Ising model on the hyperoctagon lattice, with J₁, J₃, J₄ and J₄′

The infinite hyperoctagon lattice has sites (1,0,−1), (0,0,0), (−1,1,0), (0,−1,1), repeated with periods (2,2,2), (2,−2,2) and (−2,2,2), with metric R² = x² + y² + z². Each site has a spin σ = ±1, and H = Σ J σᵢσⱼ, counting each pair once, with couplings labelled by symmetry class.

class | R² | example | pairs per site
1 | 2 | (0,0,0) to (−1,1,0) | 3/2
3 | 10 | (0,0,0) to (3,1,0) | 3
4 | 12 | (0,0,0) to (−2,2,2) | 3
4′ | 12 | (0,0,0) to (2,2,2) | 1

Bound the ground-state energy per site, E₀, for (J₁, J₃, J₄, J₄′) = (−3, 1, 1, −1), (2, −1, 1, −1), (10, −7, 5, 5) and (6, −2, 1, 1).

With spatial averages C = ⟨σᵢσⱼ⟩, the energy per site is E = (3/2)J₁C₁ + 3J₃C₃ + 3J₄C₄ + J₄′C₄′. An inequality that holds in every state of a small cluster can be averaged over all the cluster's symmetry images. That makes it a linear constraint on these moments in any configuration, periodic or not. Below, a, b, c, … are the values on a cluster's sites, in order, and brackets give the classes of their pairs. Each step adds a constraint that the last optimum violates, and minimizes E again. The steps were picked from a wider search, with the final certificate known.

For (−3, 1, 1, −1), E = −(9/2)C₁ + 3C₃ + 3C₄ − C₄′. Term by term, E ≥ −23/2 at the moments (C₁, C₃, C₄, C₄′) = (1, −1, −1, 1).
On the tetrahedron a (2,1,−1), b (0,0,0), c (−1,1,0), d (0,−1,1) [bc, bd in class 1; ab, cd in a further class 2, with R² = 6; ac in 3; ad in 4], ⟨(a−b+c+d)²⟩ = 4 − 4C₁ + 2C₃ + 2C₄, so L₁ = 2 − 2C₁ + C₃ + C₄ ≥ 0. It was −2 at the last optimum; now linear programming gives E ≥ −7 at (0, −1, −1, 1).
On the tetrahedron a (2,2,2), b (0,0,0), c (2,−2,2), d (4,0,0) [bc, cd, da in 4; ab in 4′], one of a = b, b ≠ c, c ≠ d, d ≠ a must fail. Their failure rates obey (1 − C₄′)/2 + 3(1 + C₄)/2 ≥ 1, or L₂ = 2 + 3C₄ − C₄′ ≥ 0. It was −2; now E ≥ −13/2 at (1/3, −1, −1/3, 1).
On the tetrahedron a (3,2,1), b (3,1,0), c (0,0,0), d (0,3,1) [ab in 1; bc, cd, da in 3], one of a = b, b ≠ c, c ≠ d, d ≠ a must fail. Their failure rates obey (1 − C₁)/2 + 3(1 + C₃)/2 ≥ 1, or L₃ = 2 − C₁ + 3C₃ ≥ 0. It was −4/3; now E ≥ −61/10 at (3/5, −7/15, −1/3, 1).
On the rectangle a (1,0,−1), b (0,0,0), c (2,2,2), d (3,2,1) [ab, cd in 1; da in 4; bc in 4′], one of a = b, b = c, c = d, d ≠ a must fail. Their failure rates obey 2(1 − C₁)/2 + (1 − C₄′)/2 + (1 + C₄)/2 ≥ 1, or L₄ = 2 − 2C₁ + C₄ − C₄′ ≥ 0. It was −8/15; now E ≥ −23/4 at (1/2, −1/2, −1/2, 1/2).
On a (1,0,−1), b (−2,1,−1), c (0,0,0), d (0,−1,1), e (−1,2,1) [ac, cd in 1; ad, bc, be, ce in 2; ab, de in 3; ae, bd in 4], ⟨(a+b−c+d+e)²⟩ = 5 − 4C₁ + 4C₃ + 4C₄ ≥ 1, as the sum is odd, so L₅ = 1 − C₁ + C₃ + C₄ ≥ 0. It was −1/2; now E ≥ −29/6 at (1, −1/3, 1/3, 1/3).
On the tetrahedron a (0,0,0), b (0,−1,1), c (1,−1,2), d (3,1,0) [ab, bc in 1; da in 3; cd in 4′], one of a = b, b = c, c = d, d ≠ a must fail. Their failure rates obey 2(1 − C₁)/2 + (1 − C₄′)/2 + (1 + C₃)/2 ≥ 1, or L₆ = 2 − 2C₁ + C₃ − C₄′ ≥ 0. It was −2/3; now E ≥ −9/2 at (1, 0, 0, 0).
The certificate is E + 9/2 = (1/2)L₄ + (5/2)L₅ + (1/2)L₆, in which no term is negative. From above, a search of periodic cells suggests σ = −1 only at (1,0,−1), (2,1,−1), (0,0,0), (3,1,0), (3,2,1), (0,3,1), (2,2,2), (1,3,2), with periods (0,4,0), (4,0,4), (4,0,−4) (16-site cell). Per cell 8 of 24, 32 of 48, 32 of 48 and 0 of 16 pairs are antiparallel, and the moments are (1/3, −1/3, −1/3, 1), so E₀ = −9/2.
Relative to the ordering energy (a uniformly random configuration’s energy minus this one’s), 9/2, the gap went 156%, 56%, 44%, 36%, 28%, 7.4%, 0, and dropping one constraint reopens it to 11% (L₄), 28% (L₅) or 7.4% (L₆). The simpler choice of σ = −1 only where x ≡ 0, 1 mod 4 (8-site cell) has moments (1/3, 1/3, −1, −1), so the certificate's nonzero terms are L₄ = 4/3 and L₆ = 8/3, and it lies (1/2)·(4/3) + (1/2)·(8/3) = 2 above the lower bound.

For (2, −1, 1, −1), E = 3C₁ − 3C₃ + 3C₄ − C₄′. With L₁ to L₆, E ≥ −8 at (−1, 1, −1, −1).
On the tetrahedron a (0,0,0), b (3,1,0), c (0,−1,1), d (2,1,3) [ac in 1; ab, bd in 3; cd in 4; ad, bc in a further class 5, with R² = 14], ⟨(a−b+c+d)²⟩ = 4 + 2C₁ − 4C₃ + 2C₄, so L₇ = 2 + C₁ − 2C₃ + C₄ ≥ 0. It was −2; now E ≥ −6 at (−1, 1/3, −1/3, 1).
On the rectangle a (2,2,2), b (0,0,0), c (1,0,−1), d (3,2,1) [bc, da in 1; cd in 4; ab in 4′], one of a = b, b ≠ c, c ≠ d, d ≠ a must fail. Their failure rates obey (1 − C₄′)/2 + 2(1 + C₁)/2 + (1 + C₄)/2 ≥ 1, or L₈ = 2 + 2C₁ + C₄ − C₄′ ≥ 0. It was −4/3; now E ≥ −5 at (−1, 0, −1, −1).
On a (1,−1,−2), b (2,1,−1), c (0,0,0), d (−1,1,0), e (3,1,0), f (0,−1,1), g (1,−1,2), add these lines, whose means follow the arrows:
  be + cf + fg → 3C₁
  −(af + ce) → −2C₃
  ad + ae + bf + dg → 4C₄
  −eg → −C₄′
  cg − ac → 0, in class 2
Over 2⁷ states the least sum is −4, so L₉ = 4 + 3C₁ − 2C₃ + 4C₄ − C₄′ ≥ 0. It was −2; now E ≥ −19/4 at (−1/2, 3/4, 0, 1).
On a (1,0,−1), b (0,0,0), c (−1,1,0), d (−1,2,1), e (1,−1,2), f (2,2,2), add:
  bc + cd → 2C₁
  −(df + ef) − 2ae → −4C₃
  3ce → 3C₄
  −bf → −C₄′
  bd + be − 2ac → 0, in class 2
  de − cf → 0, in class 5
Over 2⁶ states the least sum is −4, so L₁₀ = 4 + 2C₁ − 4C₃ + 3C₄ − C₄′ ≥ 0. It was −1; now E ≥ −9/2 at (−1, 1/2, 0, 0).
On a (0,0,0), b (3,1,0), c (3,2,1), d (0,3,1), e (2,2,2), f (1,3,2), g (1,0,3), add:
  2ce + bc + ef → 4C₁
  −(ab + ag + cd + fg) → −4C₃
  cg → C₄
  −ae → −C₄′
  be − de → 0, in class 2
  bg − ac → 0, in class 5
Over 2⁷ states the least sum is −4, so L₁₁ = 4 + 4C₁ − 4C₃ + C₄ − C₄′ ≥ 0. It was −2; now E ≥ −4 at (−1/2, 1/2, −1/2, −1/2).
The certificate is E + 4 = (1/2)L₉ + (1/4)L₁₀ + (1/4)L₁₁. Take σ = −1 only at (1,3,−2), (2,1,−1), (0,0,0), (−1,1,0), (−1,2,1), (0,3,1), (2,2,2), (1,0,3), with periods (0,4,0), (4,0,4), (4,0,−4) (16-site cell). Per cell 16 of 24, 16 of 48, 32 of 48 and 0 of 16 pairs are antiparallel, and the moments are (−1/3, 1/3, −1/3, 1), so E₀ = −4.
Relative to the ordering energy, 4, the gap went 100%, 50%, 25%, 19%, 13%, 0, and dropping one constraint reopens it to 25% (L₉), 6.3% (L₁₀) or 13% (L₁₁). The simpler choice of σ = −1 only where 2x + y ≡ 0, 1 mod 4 (8-site cell) has moments (−1, −1, −1, −1), so the certificate's nonzero terms are L₁₀ = 4 and L₁₁ = 4, and it lies (1/4)·4 + (1/4)·4 = 2 above the lower bound.

For (10, −7, 5, 5), E = 15C₁ − 21C₃ + 15C₄ + 5C₄′. With L₁ to L₁₁, E ≥ −253/8 at (−3/4, 3/8, −1/2, −1).
On a (1,0,−1), b (2,1,−1), c (0,0,0), d (3,1,0), e (3,2,1), f (0,3,1), g (1,−1,2), k (2,2,2), add:
  5(ac + ek) + ab + de → 12C₁
  −3(cf + gk) − 5(ag + ef) → −16C₃
  10ae → 10C₄
  4ck − (bf + dg) → 2C₄′
  ad + bc + be + dk − 2(cg + fk) → 0, in class 2
  5(ak + ce) − 5(af + eg) → 0, in class 5
Over 2⁸ states the least sum is −16, so L₁₂ = 8 + 6C₁ − 8C₃ + 5C₄ + C₄′ ≥ 0. It was −3; now E ≥ −26 at (1, 1, −1, −1).
On the tetrahedron a (0,3,1), b (0,0,0), c (3,1,0), d (2,1,3) [ab, bc, cd in 3; da in 4], one of a = b, b = c, c = d, d ≠ a must fail. Their failure rates obey 3(1 − C₃)/2 + (1 + C₄)/2 ≥ 1, or L₁₃ = 2 − 3C₃ + C₄ ≥ 0. It was −2; now E ≥ −76/3 at (1/9, 1/3, −1, −1).
On the sites of L₁₂, add:
  2(ac + ek) + ab + de → 6C₁
  −(cf + gk) − 2(ag + ef) → −6C₃
  6ae → 6C₄
  2ck → 2C₄′
  ad + be − (cg + fk) → 0, in class 2
  2(ak + ce) − 2(af + eg) → 0, in class 5
Over 2⁸ states the least sum is −8, so L₁₄ = 4 + 3C₁ − 3C₃ + 3C₄ + C₄′ ≥ 0. It was −2/3; now E ≥ −118/5 at (−1/5, 3/5, −1/5, −1).
On a (1,−1,−2), b (1,0,−1), c (0,0,0), d (−1,1,0), e (3,1,0), f (3,−2,1), g (0,−1,1), k (1,−1,2), add:
  bc + cd + gk → 3C₁
  −(ce + fg) − 2(ag + ef) → −6C₃
  2ae + dk → 3C₄
  bf + ek → 2C₄′
  bd + dg − (be + fk) → 0, in class 2
  cf − eg → 0, in class 5
Over 2⁸ states the least sum is −6, so L₁₅ = 6 + 3C₁ − 6C₃ + 3C₄ + 2C₄′ ≥ 0. It was −4/5; now E ≥ −23 at (−1/6, 1/2, −1/2, −1/2).
The certificate is E + 23 = (3/4)L₁₂ + (3/4)L₁₃ + (11/4)L₁₄ + (3/4)L₁₅. Take σ = −1 only where 7x + 4y − z ≡ 0, 3, 4, 9, 13, 15 mod 16 (16-site cell). Per cell 14 of 24, 12 of 48, 36 of 48 and 12 of 16 pairs are antiparallel, which matches the optimum, so E₀ = −23.
Relative to the ordering energy, 23, the gap went 38%, 13%, 10%, 2.6%, 0, and dropping one constraint reopens it to 2.2% (L₁₂), 1.4% (L₁₃), 8.7% (L₁₄) or 2.6% (L₁₅). As C₄′ = −1/2 − (3/8)L₁₂ − (3/8)L₁₃ + (1/8)L₁₄ + (5/8)L₁₅, any configuration within ε of E₀ has −1/2 − (1/2)ε ≤ C₄′ ≤ −1/2 + (5/6)ε.

For (6, −2, 1, 1), E = 9C₁ − 6C₃ + 3C₄ + C₄′. With L₁ to L₁₅, E ≥ −11 at (−1, 1/3, 1/3, −1).
On the tetrahedron a (2,1,−1), b (−1,1,0), c (0,0,0), d (1,0,−1) [bc, cd, da in 1; ab in 3], one of a = b, b ≠ c, c ≠ d, d ≠ a must fail. Their failure rates obey (1 − C₃)/2 + 3(1 + C₁)/2 ≥ 1, or L₁₆ = 2 + 3C₁ − C₃ ≥ 0. It was −4/3; now E ≥ −59/7 at (−11/21, 3/7, −1/7, −5/7).
On a (1,0,−1), b (0,0,0), c (−1,1,0), d (−1,2,1), e (2,2,2) [ab, bc, cd in 1; ac, bd in 2; de in 3; ad in 4; be in 4′; ae, ce in 5], ⟨(a+b+c+d−e)²⟩ = 5 + 6C₁ − 2C₃ + 2C₄ − 2C₄′ + 4C₂ − 4C₅ ≥ 1, so 2 + 3C₁ − C₃ + C₄ − C₄′ + 2C₂ − 2C₅ ≥ 0. On a (2,1,−1), b (0,0,0), c (3,1,0), d (0,3,1), e (1,3,2) [ac, de in 1; ab in 2; bc, bd in 3; ce in 4; ad in 4′; ae, be, cd in 5], ⟨(a−b+c+d+e)²⟩ = 5 + 4C₁ − 4C₃ + 2C₄ + 2C₄′ − 2C₂ + 2C₅ ≥ 1, so 2 + 2C₁ − 2C₃ + C₄ + C₄′ − C₂ + C₅ ≥ 0. Adding these two with weights 1 and 2 cancels C₂ and C₅ and leaves L₁₇ = 6 + 7C₁ − 5C₃ + 3C₄ + C₄′ ≥ 0. It was −20/21; now E ≥ −99/13 at (−5/13, 11/13, 7/13, −9/13).
On the tetrahedron a (0,3,1), b (0,0,0), c (3,1,0), d (3,2,1) [cd in 1; ab, bc, da in 3], one of a = b, b = c, c ≠ d, d = a must fail. Their failure rates obey 3(1 − C₃)/2 + (1 + C₁)/2 ≥ 1, or L₁₈ = 2 + C₁ − 3C₃ ≥ 0. It was −12/13; now E ≥ −15/2 at (−1/2, 1/2, 0, 0).
The certificate is E + 15/2 = (5/8)L₁₆ + L₁₇ + (1/8)L₁₈. Take σ = −1 only at (2,1,−1), (0,0,0), (3,1,0), (0,−1,1), (−1,2,1), (2,2,2), (1,3,2), (1,0,3), with periods (4,4,0), (4,0,4), (0,4,4) (16-site cell). Per cell 18 of 24, 12 of 48, 24 of 48 and 8 of 16 pairs are antiparallel, which matches the optimum, so E₀ = −15/2.
Relative to the ordering energy, 15/2, the gap went 47%, 12%, 1.5%, 0, and dropping one constraint reopens it to 11% (L₁₆), 12% (L₁₇) or 1.5% (L₁₈). For general couplings the multipliers are (3J₄ − 3J₄′)/4 on L₁₁, (9J₁ + 6J₃ − 36J₄ + 4J₄′)/16 on L₁₆, (3J₄ + J₄′)/4 on L₁₇ and (8J₄′ − 3J₁ − 18J₃ − 24J₄)/16 on L₁₈. Varying J₃ alone, the proof holds for −11/3 ≤ J₃ ≤ −17/9. Above −17/9 the structure is beaten by σ = −1 only where 2x + y ≡ 0, 1 mod 4 (8-site cell), with moments (−1, −1, −1, −1).

The searches whose results were kept took 0.9 s.